BH₄⁸⁺ as a trigonal bipyramid: a lower bound from the local energy of a combination of Slater functions

An electron moves around these fixed nuclei, with positions (x, y, z) in bohr:
  1: charge 5 at (0.008, 0, 0)
  2: charge 1 at (−0.304, 0.18, 0)
  3: charge 1 at (−0.304, −0.18, 0)
  4: charge 1 at (−0.2, 0, 0.295)
  5: charge 1 at (−0.2, 0, −0.295)
E is the ground-state energy. In atomic units, without the constant repulsion between the nuclei, H = −∇²/2 + V, where V is the sum over the nuclei of −(charge)/(distance from the nucleus). Write Δ for ∇².
A variational calculation with many Gaussians gives E ≈ −23.408 (computed). The task is to prove a lower bound without a basis set.

Terms that are alike share a coefficient, and are written as sums:
  Σ is over all the nuclei
  Σ_C is over nuclei 4 and 5
  Σ_K is over the pairs (1, 2) and (1, 3), 0.36 apart
  Σ_L is over the pairs (1, 4) and (1, 5), 0.36 apart
  Σ_M is over the pair (2, 3), 0.36 apart
  Σ_N is over the pairs (2, 4), (2, 5), (3, 4) and (3, 5), 0.36 apart
Inside a sum, a is the electron's distance from the first nucleus and b from the second. So |∇a| = 1 and Δa = 2/a, and c = ∇a·∇b is the cosine of the angle between the directions to the two nuclei. Also r² = x² + y² + z².

For a positive function P, which may have cusps but no kink across a surface, the local energy of φ = P is
  W = Hφ/φ = V − ΔP/(2P).
For any state ψ, integration by parts gives ⟨ψ|H − W|ψ⟩ = ∫|∇ψ − ψ∇φ/φ|²/2 ≥ 0, so E ≥ inf W (Barta's inequality). If P is a linear combination of fixed functions, W ≥ a given bound is one linear constraint on the coefficients for each point, so the best bound comes from linear programs, and needs no integrals. Only a few constraints are active. Adding a multiple of f to P changes W at the rate ((V − W)f − Δf/2)/P. The sum of these rates, weighted by the active constraints' Lagrange multipliers, is the rate at which the best bound starts to change, so it gives the coefficient's sign. The exception is an f that outgrows P far away, as a negative coefficient would then make P negative. Limits are for ε → 0⁺. Where W diverges, the constraint is that its leading coefficient is not negative, and the rates are those of that coefficient. The rates use the printed coefficients. Multipliers and optimized values are only computed. The multipliers add up to 1, apart from those where W diverges, and negligible ones are left out. “Proved” means that P > 0 and W ≥ the bound were verified for all configurations by interval arithmetic on boxes, with 1/r as a coordinate far away, and with each pole bounded through its coefficient. Proved bounds are rounded down, and the gaps and their percentages come from the bounds and E as printed.

Far away, W tends to −k²/2 if P falls off as exp(−kr), so the bound can only approach E if k ≤ √(−2E) ≈ 6.84. Start with equal orbitals on all the nuclei, P = Σ(exp(−6.1a)). At a nucleus, W has a pole with coefficient 6.1/P minus the charge. For one nucleus of each kind:
  nucleus 1: P ≈ 1.443, coefficient −0.773
  nucleus 2: P ≈ 1.444, coefficient 3.224
  nucleus 4: P ≈ 1.359, coefficient 3.489
A negative pole leaves W unbounded below, so this gives no bound.

Each new term comes from a scan of simple ones, with exponents and constants sized from the variational calculation. Every candidate in turn is added, with all the coefficients roughly optimized, and is set aside if that fails or makes them very large. One of the rest is picked by how close its bound comes to the computed E, with a penalty for a long formula. The other candidates shown are sampled afterwards, favouring those that gain, but leaving out any that beat it or nearly tie. Pairs of the candidates shown are tried too, though some may be skipped. A pair is kept only if it looks clearly better than those tried that include the term picked and have no tiny coefficient. The search also tries dropping a term that it added earlier. These tries are reported only when they are adopted.

Round 1. About 150 candidates are tried for a term βf, including these:
  f = Σ_K(exp(−6.1a)/(1 + b)), Δf = Σ_K((−12.2/(a(1 + b)) + 37.21/(1 + b) − 2/(b(1 + b)²) + 12.2c/(1 + b)² + 2/(1 + b)³) exp(−6.1a)).
  f = Σ_K(exp(−6.1a)/(0.2 + b)), Δf = Σ_K((−12.2/(a(0.2 + b)) + 37.21/(0.2 + b) − 2/(b(0.2 + b)²) + 12.2c/(0.2 + b)² + 2/(0.2 + b)³) exp(−6.1a)).
  f = Σ_N(exp(−1.22a − 4.88b)), Δf = Σ_N((−2.44/a − 9.76/b + 1.4884(17 + 8c)) exp(−1.22a − 4.88b)).
  f = Σ_M(exp(−3.05a − 3.05b)), Δf = Σ_M((−6.1/a − 6.1/b + 18.605(1 + c)) exp(−3.05a − 3.05b)).
  f = Σ_C(a exp(−10a)), Δf = Σ_C((2/a − 40 + 100a) exp(−10a)).
  f = Σ_M((a − b) exp(−6.1a) + (b − a) exp(−6.1b)), Δf = Σ_M((2/a − 12.2(a − b)/a − 2/b + 12.2(c − 1) + 37.21(a − b)) exp(−6.1a) + (−2/a + 2/b − 12.2(b − a)/b + 12.2(c − 1) + 37.21(b − a)) exp(−6.1b)).
With all the coefficients optimized again:
  f | best β | bound
  Σ_K(exp(−6.1a)/(1 + b)) | 5.5 | −28
  Σ_K(exp(−6.1a)/(0.2 + b)) | 1.7 | −29
  Σ_N(exp(−1.22a − 4.88b)) | −0.61 | −37
  Σ_M(exp(−3.05a − 3.05b)) | −2.0 | −62
  Σ_C(a exp(−10a)) | −11 | −69
  Σ_M((a − b) exp(−6.1a) + (b − a) exp(−6.1b)) | no bound
Keep Σ_K(exp(−6.1a)/(1 + b)), so that P = Σ(exp(−6.1a)) + β Σ_K(exp(−6.1a)/(1 + b)).
With β = 5, E ≥ −27.6 is proved, which leaves a gap of 4.2 to the computed E.
At the optimum, the active constraint is:
  (1) (−0.2, 0, 0.13), 0.17 from nucleus 4: multiplier 1

Round 2. About 150 candidates are tried for a term γf, including these:
  f = Σ_M((a − b)² exp(−3.05a − 3.05b)), Δf = Σ_M((4(a − b)/a − 6.1(a − b)²/a − 4(a − b)/b − 6.1(a − b)²/b + 4(1 − c) + 18.605(1 + c)(a − b)²) exp(−3.05a − 3.05b)).
  f = Σ_L(exp(−6.1a)/(1 + b)), Δf = Σ_L((−12.2/(a(1 + b)) + 37.21/(1 + b) − 2/(b(1 + b)²) + 12.2c/(1 + b)² + 2/(1 + b)³) exp(−6.1a)).
  f = Σ_K((a + b)² exp(−3.05a − 3.05b)), Δf = Σ_K((4(a + b)/a − 6.1(a + b)²/a + 4(a + b)/b − 6.1(a + b)²/b + 4(1 + c) − 24.4(1 + c)(a + b) + 18.605(1 + c)(a + b)²) exp(−3.05a − 3.05b)). It outgrows P far away, so γ ≥ 0.
  f = Σ_N((b − a) exp(−6.1b)), Δf = Σ_N((−2/a + 2/b − 12.2(b − a)/b + 12.2(c − 1) + 37.21(b − a)) exp(−6.1b)).
  f = Σ_L((a − b)² exp(−3.05a − 3.05b)), Δf = Σ_L((4(a − b)/a − 6.1(a − b)²/a − 4(a − b)/b − 6.1(a − b)²/b + 4(1 − c) + 18.605(1 + c)(a − b)²) exp(−3.05a − 3.05b)).
  f = Σ_L(exp(−6.1a)/(0.2 + b)), Δf = Σ_L((−12.2/(a(0.2 + b)) + 37.21/(0.2 + b) − 2/(b(0.2 + b)²) + 12.2c/(0.2 + b)² + 2/(0.2 + b)³) exp(−6.1a)).
With all the coefficients optimized again:
  f | rate at (1) | best γ | bound
  Σ_M((a − b)² exp(−3.05a − 3.05b)) | −0.17 | −11 | −26.6
  Σ_L(exp(−6.1a)/(1 + b)) | 0.044 | no gain (meaning under about 1% of what is left to gain)
  Σ_K((a + b)² exp(−3.05a − 3.05b)) | −0.41 | no gain
  Σ_N((b − a) exp(−6.1b)) | 1.8 | 0.63 | −27.1
  Σ_L((a − b)² exp(−3.05a − 3.05b)) | −0.28 | −8.2 | −25.6
  Σ_L(exp(−6.1a)/(0.2 + b)) | 2.3 | 0.19 | −27.5
Keep Σ_L((a − b)² exp(−3.05a − 3.05b)), so that P = Σ(exp(−6.1a)) + β Σ_K(exp(−6.1a)/(1 + b)) + γ Σ_L((a − b)² exp(−3.05a − 3.05b)).
With γ = −8 and β = 4.5, E ≥ −25.6 is proved, which leaves a gap of 2.2.
At the optimum, the active constraints are:
  (1) (0.2, 0.09, 0), 0.21 from nucleus 1: multiplier 0.58
  (2) (−0.27, 0, 0.13), 0.18 from nucleus 4: multiplier 0.42

Round 3. About 140 candidates are tried for a term δf, including these:
  f = Σ_K(a² exp(−6.1b)), Δf = Σ_K((6 − 12.2a²/b + 37.21a² − 24.4ac) exp(−6.1b)). It outgrows P far away, so δ ≥ 0.
  f = x exp(−10√(0.05 + r²)), Δf = (100r²x/(0.05 + r²) + 10r²x/((0.05 + r²)√(0.05 + r²)) − 50x/√(0.05 + r²)) exp(−10√(0.05 + r²)).
  f = Σ_K(ab exp(−5a − 5b)), Δf = Σ_K((2a/b + 2b/a − 10a(2 + c) − 10b(2 + c) + 2c + 50ab(1 + c)) exp(−5a − 5b)).
  f = Σ_M(exp(−6.1b)/(0.2 + a) + exp(−6.1a)/(0.2 + b)), Δf = Σ_M((−12.2/(a(0.2 + b)) + 37.21/(0.2 + b) − 2/(b(0.2 + b)²) + 12.2c/(0.2 + b)² + 2/(0.2 + b)³) exp(−6.1a) + (−12.2/(b(0.2 + a)) + 37.21/(0.2 + a) − 2/(a(0.2 + a)²) + 12.2c/(0.2 + a)² + 2/(0.2 + a)³) exp(−6.1b)).
  f = Σ_L(b² exp(−6.1a)), Δf = Σ_L((6 − 12.2b²/a + 37.21b² − 24.4bc) exp(−6.1a)). It outgrows P far away, so δ ≥ 0.
  f = Σ_K(ab exp(−10a − 10b)), Δf = Σ_K((2a/b + 2b/a − 20a(2 + c) − 20b(2 + c) + 2c + 200ab(1 + c)) exp(−10a − 10b)).
  f = Σ_M((a² − b²) exp(−10a) + (b² − a²) exp(−10b)), Δf = Σ_M((−60a + 20b²/a + 100a² − 100b² + 40bc) exp(−10a) + (20a²/b − 60b − 100a² + 40ac + 100b²) exp(−10b)).
With all the coefficients optimized again:
  f | rates at (1), (2) | weighted sum | best δ | bound
  Σ_K(a² exp(−6.1b)) | −0.050, −0.59 | −0.28 | no gain
  x exp(−10√(0.05 + r²)) | 0.19, −0.055 | 0.087 | 4.9 | −25.43
  Σ_K(ab exp(−5a − 5b)) | 0.024, 0.063 | 0.040 | 54 | −24.42
  Σ_M(exp(−6.1b)/(0.2 + a) + exp(−6.1a)/(0.2 + b)) | −0.99, 5.6 | 1.8 | 0.036 | −25.53
  Σ_L(b² exp(−6.1a)) | 0.88, −0.32 | 0.38 | 0.69 | −25.47
  Σ_K(ab exp(−10a − 10b)) | −0.0025, 0.0038 | 0.00015 | no gain
  Σ_M((a² − b²) exp(−10a) + (b² − a²) exp(−10b)) | 0.013, 0.57 | 0.25 | 2.5 | −25.26
Keep Σ_K(ab exp(−5a − 5b)), so that P = Σ(exp(−6.1a)) + β Σ_K(exp(−6.1a)/(1 + b)) + γ Σ_L((a − b)² exp(−3.05a − 3.05b)) + δ Σ_K(ab exp(−5a − 5b)).
With δ = 50, γ = −7 and β = 6.5, E ≥ −24.44 is proved, which leaves a gap of 1.0.
At the optimum, the active constraints are:
  (1) (−0.2, 0, 0.17), 0.13 from nucleus 4: multiplier 0.57
  (2) (0.08, 0, 0.07), 0.10 from nucleus 1: multiplier 0.43

Round 4. So far k = 6.1. Try other values in P = Σ(exp(−ka)) + β Σ_K(exp(−ka)/(1 + b)) + γ Σ_L((a − b)² exp(−0.5ka − 0.5kb)) + δ Σ_K(ab exp(−5a − 5b)), optimizing the coefficients for each:
  k = 4.9: −27.08
  k = 5.4: −25.78
  k = 5.9: −24.73
  k = 6.1: −24.42
  k = 6.4: −25.49
  k = 6.8: −27.23
So k stays at 6.1.

Round 5. About 140 candidates are tried for a term ηf, including these:
  f = Σ_K(exp(−10a − 10b)), Δf = Σ_K((−20/a − 20/b + 200 + 200c) exp(−10a − 10b)).
  f = Σ_L((a + b) exp(−3.05a − 3.05b)), Δf = Σ_L((2/a − 6.1(a + b)/a + 2/b − 6.1(a + b)/b − 12.2(1 + c) + 18.605(1 + c)(a + b)) exp(−3.05a − 3.05b)). It outgrows P far away, so η ≥ 0.
  f = y² exp(−6.1√(0.05 + r²))/(0.05 + r²), Δf = (2/(0.05 + r²) − 42.7y²/((0.05 + r²)√(0.05 + r²)) − 14y²/(0.05 + r²)² + 37.21r²y²/(0.05 + r²)² + 30.5r²y²/((0.05 + r²)²√(0.05 + r²)) + 8r²y²/(0.05 + r²)³) exp(−6.1√(0.05 + r²)).
  f = Σ_L(exp(−3.05a − 3.05b)), Δf = Σ_L((−6.1/a − 6.1/b + 18.605(1 + c)) exp(−3.05a − 3.05b)).
  f = Σ_N(exp(−4.88a − 1.22b)), Δf = Σ_N((−9.76/a − 2.44/b + 1.4884(17 + 8c)) exp(−4.88a − 1.22b)).
With all the coefficients optimized again:
  f | rates at (1), (2) | weighted sum | best η | bound
  Σ_K(exp(−10a − 10b)) | −0.13, −0.15 | −0.14 | −1.1 | −24.33
  Σ_L((a + b) exp(−3.05a − 3.05b)) | −0.20, −0.67 | −0.40 | no gain
  y² exp(−6.1√(0.05 + r²))/(0.05 + r²) | −0.29, −0.62 | −0.43 | −0.23 | −24.36
  Σ_L(exp(−3.05a − 3.05b)) | 1.5, −0.79 | 0.52 | 0.41 | −24.30
  Σ_N(exp(−4.88a − 1.22b)) | 0.31, −1.9 | −0.64 | −0.11 | −24.37
Keep Σ_L(exp(−3.05a − 3.05b)), so that P = Σ(exp(−6.1a)) + β Σ_K(exp(−6.1a)/(1 + b)) + γ Σ_L((a − b)² exp(−3.05a − 3.05b)) + δ Σ_K(ab exp(−5a − 5b)) + η Σ_L(exp(−3.05a − 3.05b)).
With η = 0.4, δ = 57, γ = −6 and β = 7.3, E ≥ −24.32 is proved, which leaves a gap of 0.91.
At the optimum, the active constraints are:
  (1) (0.13, 0, 0), 0.12 from nucleus 1: multiplier 0.49
  (2) (−0.22, 0, 0.14), 0.16 from nucleus 4: multiplier 0.46
  (3) (−0.27, 0.13, 0), 0.060 from nucleus 2: multiplier 0.05

Round 6. About 140 candidates are tried for a term ζf, including these:
  f = Σ_N(exp(−6.1a)/(1 + b)), Δf = Σ_N((−12.2/(a(1 + b)) + 37.21/(1 + b) − 2/(b(1 + b)²) + 12.2c/(1 + b)² + 2/(1 + b)³) exp(−6.1a)).
  f = Σ_L((b − a) exp(−6.1b)), Δf = Σ_L((−2/a + 2/b − 12.2(b − a)/b + 12.2(c − 1) + 37.21(b − a)) exp(−6.1b)).
  f = Σ_K((a² − b²) exp(−10a)), Δf = Σ_K((−60a + 20b²/a + 100a² − 100b² + 40bc) exp(−10a)).
  f = Σ_N((a − b) exp(−6.1a)), Δf = Σ_N((2/a − 12.2(a − b)/a − 2/b + 12.2(c − 1) + 37.21(a − b)) exp(−6.1a)).
  f = Σ_M(exp(−5a − 5b)), Δf = Σ_M((−10/a − 10/b + 50 + 50c) exp(−5a − 5b)).
With all the coefficients optimized again:
  f | rates at (1), (2), (3) | weighted sum | best ζ | bound
  Σ_N(exp(−6.1a)/(1 + b)) | −0.91, −0.16, 18 | 0.38 | 1.5 | −24.14
  Σ_L((b − a) exp(−6.1b)) | −0.052, 0.49, 0.27 | 0.21 | 0.87 | −24.17
  Σ_K((a² − b²) exp(−10a)) | −0.78, 0.17, 0.10 | −0.30 | −0.21 | −24.27
  Σ_N((a − b) exp(−6.1a)) | 0.047, 1.5, −7.9 | 0.32 | 0.097 | −24.28
  Σ_M(exp(−5a − 5b)) | −0.075, 0.16, 3.1 | 0.19 | 3.0 | −24.17
Keep Σ_N(exp(−6.1a)/(1 + b)), so that P = Σ(exp(−6.1a)) + β Σ_K(exp(−6.1a)/(1 + b)) + γ Σ_L((a − b)² exp(−3.05a − 3.05b)) + δ Σ_K(ab exp(−5a − 5b)) + η Σ_L(exp(−3.05a − 3.05b)) + ζ Σ_N(exp(−6.1a)/(1 + b)).
With ζ = 1.5, η = 5.7, δ = 180, γ = −0.4 and β = 23.6, E ≥ −24.15 is proved, which leaves a gap of 0.74.

In all, P = Σ(exp(−6.1a)) + 23.6 Σ_K(exp(−6.1a)/(1 + b)) − 0.4 Σ_L((a − b)² exp(−3.05a − 3.05b)) + 180 Σ_K(ab exp(−5a − 5b)) + 5.7 Σ_L(exp(−3.05a − 3.05b)) + 1.5 Σ_N(exp(−6.1a)/(1 + b))
gives E ≥ −24.15. The gap is 3.2% of the binding energy, −E.